10 repelling beads joined by 9 springs into a tree

Classical beads a to j move in three dimensions. Each of the springs ab, bc, bi, bj, cd, cg, de, df, gh has the energy r²/2, and each of the 45 pairs of beads adds 1/r, r being their distance. Springs can cross. Enclose the lowest energy E₀.

Bounds are rounded outwards (lower ones down, upper ones up), the best c down, and energies in other dimensions up. Unless stated otherwise, gaps come from the printed bounds, and shares of the gap are rounded so that they add up.

For any w > 0, 1/r ≥ m(w) − wr²/2 with m = (3/2)w^(1/3), and equality at w = 1/r³. Giving each pair a weight w leaves Σ m(w) plus a quadratic form in the positions, with the matrix Ω = L − L(w), where L is the springs' graph Laplacian and L(w) that of the weights. So Ω ⪰ 0 proves E₀ ≥ Σ m(w).

Equal weights. The degrees are 1, 4, 3, 3, 1, 1, 2, 1, 1, 1, and det(λ − L) = λ(λ − 1)³(λ⁶ − 15λ⁵ + 83λ⁴ − 207λ³ + 225λ² − 85λ + 10). Its lowest nonzero root, 0.2357, must cover the eigenvalue 10w of L(w), so w = 0.02357 and E₀ ≥ 19.35.

Paths. There are 9, 13, 12, 11 pairs at graph distances D = 1, 2, 3, 4. Try w = c/D³. By Cauchy–Schwarz a pair's r² is at most D times the sum of r² along a shortest path, so it loads each spring there by c/D², shared equally among such paths. The loads, divided by c, are
bc: 1 + 5/4 + 9/9 + 9/16 = 3.8125
cd: 1 + 4/4 + 8/9 + 8/16 = 3.3889
cg: 1 + 3/4 + 7/9 + 5/16 = 2.8403
ab bi bj: 1 + 3/4 + 2/9 + 3/16 = 2.1597
de df: 1 + 2/4 + 2/9 + 4/16 = 1.9722
gh: 1 + 1/4 + 2/9 + 5/16 = 1.7847
Loads up to 1 keep Ω ⪰ 0, so c ≈ 0.2623. The unrounded c gives m ≈ 0.9602, 0.4801, 0.3201, 0.2400 and E₀ ≥ 21.36. Testing Ω directly allows c = 0.3789, for 24.15.

Free weights. E is convex in the Gram matrix of the beads, so its minimum in 9 dimensions is easy to find, and its unrounded distances give the best w, here rounded down.
pairs | D | r | w | m | r in 3D
ab bi bj | 1 | 1.298 | 0.456 | 1.1546 | 1.29–1.30
bc | 1 | 1.785 | 0.175 | 0.8390 | 1.79
cd | 1 | 1.650 | 0.222 | 0.9083 | 1.65
cg | 1 | 1.465 | 0.318 | 1.0238 | 1.46
de df | 1 | 1.246 | 0.516 | 1.2031 | 1.25
gh | 1 | 1.191 | 0.592 | 1.2595 | 1.19
ac ci cj | 2 | 2.700 | 0.0507 | 0.5552 | 2.71–2.74
ai aj ij | 2 | 1.918 | 0.141 | 0.7807 | 1.88–1.94
bd | 2 | 3.143 | 0.0322 | 0.4772 | 3.16
bg | 2 | 2.798 | 0.0456 | 0.5359 | 2.82
ce cf | 2 | 2.673 | 0.0523 | 0.5610 | 2.67
ch | 2 | 2.655 | 0.0534 | 0.5649 | 2.65
dg | 2 | 2.538 | 0.0611 | 0.5908 | 2.51
ef | 2 | 1.786 | 0.175 | 0.8390 | 1.78
ad di dj | 3 | 3.937 | 0.0163 | 0.3803 | 3.65–4.11
ag gi gj | 3 | 3.589 | 0.0216 | 0.4177 | 3.41–4.00
be bf | 3 | 4.052 | 0.015 | 0.3699 | 4.07
bh | 3 | 3.846 | 0.0175 | 0.3894 | 3.87
dh | 3 | 3.550 | 0.0223 | 0.4222 | 3.52
eg fg | 3 | 3.416 | 0.025 | 0.4386 | 3.39
ae af ei ej fi fj | 4 | 4.780 | 0.00915 | 0.3137 | 4.41–5.17
ah hi hj | 4 | 4.541 | 0.0106 | 0.3295 | 4.28–5.11
eh fh | 4 | 4.298 | 0.0125 | 0.3481 | 4.26
Ω has the diagonal 0.145, 2.332, 1.975, 1.582, 0.177, 0.177, 0.869, 0.258, 0.145, 0.145, and exact elimination finds only the positive pivots 0.145, 0.284, 0.540, 0.937, 0.003, 0.003, 0.04, 0.0007, 0.002. So E₀ ≥ 26.427. Weights of 14 digits (<0.01 s) give 26.450, and with the best of 150 descents in 3D,
26.450 ≤ E₀ ≤ 26.478.

Relative to the upper bound, the gap is 27% with equal weights, 19% with paths, 8.8% with the best c and 0.11% with free weights. The relaxed optimum spans 5 dimensions (numerically), with Σx² = 31.0, 14.2, 1.84, 1.84, 1.59 along its principal axes. The trial has Σx² = 31.6, 15.6, 3.47. Of the gap, from unrounded values, 0.3% is the quadratic form Ω, and the tangents lose 99.7%, led by the rows of ae (29.3%), ag (27.0%) and ah (26.0%). The best energies found in 1D (34.928) and in 2D (26.716) obey the same bound.